Band bottom of a body-centred tetragonal array of quantum dots with space group I4₁cd

A particle in the infinite continuum has H = −∇²/(4π²) + V. The cell is spanned by perpendicular vectors of lengths 1, 1 and 1.5, with the extra translation (1/2, 1/2, 1/2). With centres in fractional coordinates, V = −1 in balls of radius 0.17 centred at (0.15, 0.3, 1/2), (0.15, 0.7, 0), (0.2, 0.15, 1/4), (0.2, 0.85, 3/4), (0.3, 0.35, 3/4), (0.3, 0.65, 1/4), (0.35, 0.2, 0) and (0.35, 0.8, 1/2); and V = 0 elsewhere. Bound its least energy E₀.

Bounds are rounded outwards (lower ones down, upper ones up), and each term in a sum's upper bound is rounded up. Percentage widths come from the printed numbers.

The balls fill f = 16×(4π/3)×0.17³/1.5 ≈ 0.219515 of the cell. So ⟨V⟩ ≈ −0.219515, its variance is σ² ≈ 0.1713, and −1 ≤ E₀ ≤ −0.2195. Wave vectors are listed in the reciprocal basis, so exp(2πi G·r) is periodic for integers G = (h, j, l) with h + j + l even, and |G|² = h² + j² + (4/9)l². The ground state is periodic, and every wave but the constant has kinetic energy t = |G|² ≥ 13/9. Temple's bound is ⟨V⟩ − σ²/(13/9 − 1 − ⟨V⟩) ≥ −0.478. Capping all those t at 13/9 lowers H to 13/9 + V minus 13/9 times the projector on the constant. So E is a lower bound if 13/9 + V − E is positive, with harmonic mean at least 13/9. At E = −0.3832 that mean is 1/(0.219515/(13/9 − 0.6168) + 0.780485/(13/9 + 0.3832)) ≈ 1.44452.

The Fourier coefficients are V(G) = V f F S, where F = 3(sin x − x cos x)/x³ at x = 2π|G| × radius, and S is the mean of exp(−2πi G·r) over the centres. Let w sum |V(G)|² over a set of equivalent G, so that by Parseval the w total σ². Among the first shells, it vanishes for (1, 0, 1), (0, 0, 2), (1, 1, 0) and (1, 0, 3). Off the constant, H ≥ t − 1, so by the Schur complement any E below 4/9 with Σ w/(t − 1 − E) ≤ ⟨V⟩ − E is a lower bound. Try E = −0.2538, with F and w calculated from unrounded values:

G | count | t | x | F | S | w | w/(t − 0.7462) ≤
(1, 1, 2) | 8 | 34/9 | 2.08 | 0.630 | −0.182 | 0.00505 | 0.00167
(2, 0, 0) | 4 | 4 | 2.14 | 0.612 | −0.559 | 0.02256 | 0.00694
(2, 1, 1) | 16 | 49/9 | 2.49 | 0.502 | 0.452 + 0.238i | 0.05069 | 0.01079
(2, 0, 2) | 8 | 52/9 | 2.57 | 0.478 | 0.25 | 0.00551 | 0.00110

The remaining 0.0875, or 51% of σ², has t ≥ 64/9 and adds at most 0.01375. The total, 0.03425, is under ⟨V⟩ − E ≥ 0.03428, so E₀ ≥ −0.2538, which beats −0.3832.

In real space, cut out a ball of radius 0.203 around each dot, with a free (Neumann) wall, which can only lower the energy. These don't overlap, and H ≥ 0 between them. At E = −0.5975 the radial solution sin(qr)/r has q ≈ 3.986, no node, and u′/u ≈ −0.929 at r = 0.17. The outer solution, with decay rate 4.857 and no slope at the wall, has the lower value −0.930 there. Joined, they make a positive u with Hu ≥ Eu, so E₀ ≥ −0.5975, which is no better than −0.2538.

Now keep all waves below t = Λ, and write [g] for a function's matrix in them. Schur's bound subtracts ([V²] − [V]²)/(Λ − 1 − E) from [V]. Capping the kinetic energy at Λ replaces [V] by [1/(Λ + V − E)]⁻¹ − Λ + E, since a positive g is at least [1/g]⁻¹. Either way, E is a lower bound if t plus that matrix has no eigenvalue below E.

waves | Λ | Ritz (upper) | Schur | capped | width/(⟨V⟩ − E₀) | time
1 | 13/9 | −0.21 | −0.42 | −0.39 | 735% | 4 ms
15 | 34/9 | −0.219 | −0.276 | −0.272 | 216% | 5 ms
59 | 64/9 | −0.237 | −0.254 | −0.252 | 61% | 12 ms
153 | 121/9 | −0.2432 | −0.2474 | −0.2472 | 16% | 72 ms
379 | 229/9 | −0.2434 | −0.2454 | −0.2454 | 8.2% | 0.6 s
975 | 421/9 | −0.24401 | −0.24466 | −0.24465 | 2.6% | 11 s

So −0.24465 ≤ E₀ ≤ −0.24401. The table's percentages take ⟨V⟩ − E₀ as 0.024495. From 153 waves on, the width falls about as Λ^−1.5. The Ritz state has kinetic energy 0.026, and 27% of its weight in the balls, which fill 22%.

Second-order perturbation theory has Σw/t ≈ 0.00134 + 0.00564 + 0.00931 + 0.00095, plus at most 0.01231. Its energy, in [−0.2491, −0.2367], isn't placed on either side of E₀ by these bounds.

At other strengths:

V scaled by | ⟨V⟩ | capped, one wave | E₀ from 379 waves
−1 | 0.2195 | 0.1374 | [0.1974, 0.1991]
0.25 | −0.0549 | −0.0631 | [−0.05641, −0.05628]
1 | −0.2195 | −0.3832 | [−0.2454, −0.2434]
4 | −0.8781 | −2.9811 | [−1.381, −1.342]